Bounds from closed walks for the Hubbard model on a two-dimensional net with four-rings and four sites per cell at n = 1

Spin-½ electrons move on an infinite two-dimensional lattice with sites A, B, C and D in each cell. Each cell's bonds, with the far end's cell offset in brackets, are of five types:
  α: A–C, B–D
  β: A–D
  γ: B–C
  δ: B–C(1,0), C–B(1,1)
  ζ: C–B(0,1)
Coordination numbers are 2 for A and D, and 5 for B and C.

  H = −Σ_bonds t T_ij + Σ_sites U d_i,

with T_ij = Σ_σ (c†_iσ c_jσ + h.c.), n_i = n_i↑ + n_i↓ and d_i = n_i↑ n_i↓. Here t = 1 and U = 5. There is n = 1 electron per site, and e is the ground-state energy per site. What do closed walks prove about e and ⟨d⟩?

Bounds are rounded outwards (lower ones down, upper ones up). Gaps come from the printed bounds, as does the percentage after “at least”, which is rounded down.

The Langer–Mattis bound. The lattice is bipartite, with A and B on one side and C and D on the other, so averaging over particle–hole conjugation makes every ⟨n_iσ⟩ = ½. Then b_iσ = (2n_i,−σ − 1)c_iσ has {b, b†} = 1 and ⟨{c, b†}⟩ = 0, so c and b obey Pauli's principle as two orbitals would. Since d = (c†b + b†c)/4 + n_σ/2, H is quadratic in them apart from U/4 per site, and a level ε of the hopping matrix gives the block [[ε, 0.625], [0.625, 0]] for each spin. Filling the negative levels gives
  e ≥ 1.25 − avg √(ε² + 1.5625),
where avg is the mean over that matrix's spectrum. The Fermi sea in a staggered magnetic field ±Δ has ⟨d_i⟩ = ¼ − m_i², m_i being its staggered shift of ⟨n_i↑⟩. With |U|m² ≥ 2Δm − Δ²/|U|,
  e ≤ 1.25 + Δ²/5 − avg √(ε² + Δ²).

At wave vector k the levels solve ε⁴ − (7 + 4 cos k₁ + 2 cos k₂ + 4 cos(k₁ + k₂) + 2 cos(2k₁ + k₂))ε² + 3 + 2 cos k₁ + 2 cos(k₁ + k₂) + 2 cos(2k₁ + k₂) = 0. Let w count the walks of j steps to each site. Then Σw², averaged over the start, is M_2j = avg ε^2j.
  From A (and likewise D), by j:
    1: 1 on C, D. Σw² = 2.
    2: 2 on A, B; 1 on B(−1,0), B(0,1), B(1,1). Σw² = 11.
    3: 7 on C; 4 on D; 3 on C(−1,−1), C(1,0); 2 on C(−1,0), C(0,−1), C(1,1); 1 on C(−2,−1), D(−1,0), C(0,1), D(0,1), D(1,1), C(2,1). Σw² = 101.
    4: 19 on B; 14 on B(−1,0), B(1,1); 13 on B(0,1); 11 on A; 5 on B(−1,−1), B(1,0); 4 on B(−2,−1), B(2,1); 3 on 8 sites; 2 on 3 sites; 1 on 5 sites. Σw² = 1214.
    5: 71 on C; 45 on C(−1,−1), C(1,0); 36 on C(−1,0), C(1,1); 33 on C(0,−1); 30 on D; 23 on C(−2,−1), C(2,1); 22 on C(0,1); 17 on D(−1,0), D(1,1); 15 on D(0,1); 9 on C(−2,−2), C(2,0); 8 on D(−1,−1), D(1,0); 7 on C(−1,−2), C(1,−1); 6 on C(−2,0), C(2,2); 5 on 4 sites; 4 on 5 sites; 3 on 4 sites; 2 on C(0,−2); 1 on 6 sites. Σw² = 16703.
  From B (and likewise C), by j:
    1: 1 on C(−1,−1), C(0,−1), C, D, C(1,0). Σw² = 5.
    2: 5 on B; 2 on B(−1,−1), B(−1,0), A, B(1,0), B(1,1); 1 on B(−2,−1), A(−1,−1), A(0,−1), B(0,−1), B(0,1), A(1,0), B(2,1). Σw² = 52.
    3: 12 on C; 11 on 3 sites; 7 on D; 3 on 10 sites; 2 on 3 sites; 1 on 7 sites. Σw² = 665.
    4: 52 on B; 31 on 4 sites; 20 on B(0,−1), B(0,1); 19 on 3 sites; 14 on A(−1,−1), A(1,0); 13 on A(0,−1); 6 on 4 sites; 5 on A(−1,0), A(1,1); 4 on 10 sites; 3 on 4 sites; 2 on A(0,1); 1 on 7 sites. Σw² = 9393.
Carried on to j = 6, this gives M_2 = (2 × 2 + 2 × 5)/4 = 3.5, M_4 = (2 × 11 + 2 × 52)/4 = 31.5, M_6 = (2 × 101 + 2 × 665)/4 = 383, M_8 = (2 × 1214 + 2 × 9393)/4 = 5303.5, M_10 = 78643.5 and M_12 = 1215669.

In x = ε², the square root has negative even derivatives and positive odd ones. So Gauss's quadrature overestimates its mean, and Radau's, with an extra node at x = 0, underestimates it.
  One Gauss node, at M_2: e ≥ 1.25 − √(3.5 + 1.5625) ≥ −1.0000.
  One Radau node, at M_4/M_2 = 9 with weight M_2²/M_4 = 7/18, and Δ = 2.1: 1.25 + 0.882 − (11/18) × 2.1 − (7/18)√(9 + 4.41) gives e ≤ −0.5754.
More nodes are zeros of the orthogonal polynomials P_(j+1) = εP_j − a_j P_(j−1), with a_j = 3.5, 5.5, 398/77, 68792/15323, ≈4.6860, ≈4.6265. Numbers marked ≈ are rounded from exact fractions, which the later steps use. An equation with ≈ has rounded coefficients, and the nodes solve the exact one. Each sum is of weight × square root, and its bound is certified from unrounded values.
  Gauss, to M_6: 77x² − 1091x + 1393 = 0 at 1.41890 and 12.74993; 0.81634 × 1.72667 + 0.18366 × 3.78318 ≈ 2.10437, so e ≥ −0.8544.
  Radau, to M_8, Δ = 2: 1393x² − 25991x + 81485 = 0 at 3.98715 and 14.67114; 0.42212 × 2.00000 + 0.46595 × 2.82615 + 0.11193 × 4.32101 ≈ 2.64474, so e ≤ −0.5947.
  Gauss, to M_10: x³ − 23.344x² + 124.89x − 84.774 ≈ 0 at 0.79207, 6.79030 and 15.76191; 0.66370 × 1.53446 + 0.25931 × 2.89012 + 0.07699 × 4.16226 ≈ 2.08831, so e ≥ −0.8384.
  Radau, to M_12, Δ = 2: x³ − 27.971x² + 211.21x − 355.4 ≈ 0 at 2.35565, 9.17980 and 16.43529; 0.32143 × 2.00000 + 0.46029 × 2.52104 + 0.16151 × 3.63040 + 0.05677 × 4.52054 ≈ 2.64625, so e ≤ −0.5962.
Walks of 16 steps give −0.8357 ≤ e ≤ −0.5964, and of 24 steps give −0.8352 ≤ e ≤ −0.5964, and of 32 steps give −0.8351 ≤ e ≤ −0.5964, in <0.1 s. By Radau's rule the lower formula is at most −0.8350.

Anderson's bound instead spreads one cell of H − μN over equivalent terms of an operator h on the sites A00 B00 C00 D00 C10 B11, numbered from 1, and takes its lowest level over all particle numbers. Sites are named by position, so B10 is site B of cell (1,0). The best weights, at μ = 2.5, round to
  h = −2(T_13 + T_24)/2 − T_14 − T_23 − 2(T_25 + T_36)/2 − T_56 + 10(d_1 + d_4)/2 + 4.79(d_2 + d_3)/2 + 5.21(d_5 + d_6)/2 − 5(n_1 + n_4)/2 − 2.4(n_2 + n_3)/2 − 2.6(n_5 + n_6)/2.
With 0, 1, 2, … electrons the lowest levels are about 0.00, −4.19, −7.87, −10.31, −12.36, −13.31, −14.119, −13.31, −12.36, −10.31, −7.87, −4.19, 0.00. The proved minimum gives e ≥ [−14.1186 + 2.5 × 4]/4 ≥ −1.0297.
Below, U varies, and the best bounds' gap is relative to |upper bound|.
U | Langer–Mattis | cluster | upper bound | gap
1.25 | −1.2744 | −1.6250 | −1.2146 | 4.9%
2.5 | −1.0865 | −1.3824 | −0.9300 | 17%
5 | −0.8351 | −1.0297 | −0.5964 | 40%
10 | −0.5588 | −0.6628 | −0.3330 | 68%
20 | −0.3243 | −0.3780 | −0.1726 | 88%
The cluster is better in no row. At large U the two formulas tend to −7/|U| and −3.5/|U|.

At U = 5, a matrix-product state of bond dimension 120 on independent strips improves the upper bound to −0.6166, so at least 8% of the gap between the two 32-step bounds lies on the upper side. Thus −0.8351 ≤ e ≤ −0.6166. The lower bound comes from walks of 32 steps, by a separate certificate that is not shown. Since e is concave in U with slope ⟨d⟩, the chord to U = 20 gives ⟨d⟩ ≥ (−0.3243 + 0.6166)/15 ≥ 0.019, and that to U = 1.25 gives ⟨d⟩ ≤ (−0.6166 + 1.2744)/3.75 ≤ 0.176. Uncertified, the lower formula's slope is 0.079, and the best trial state has 0.084.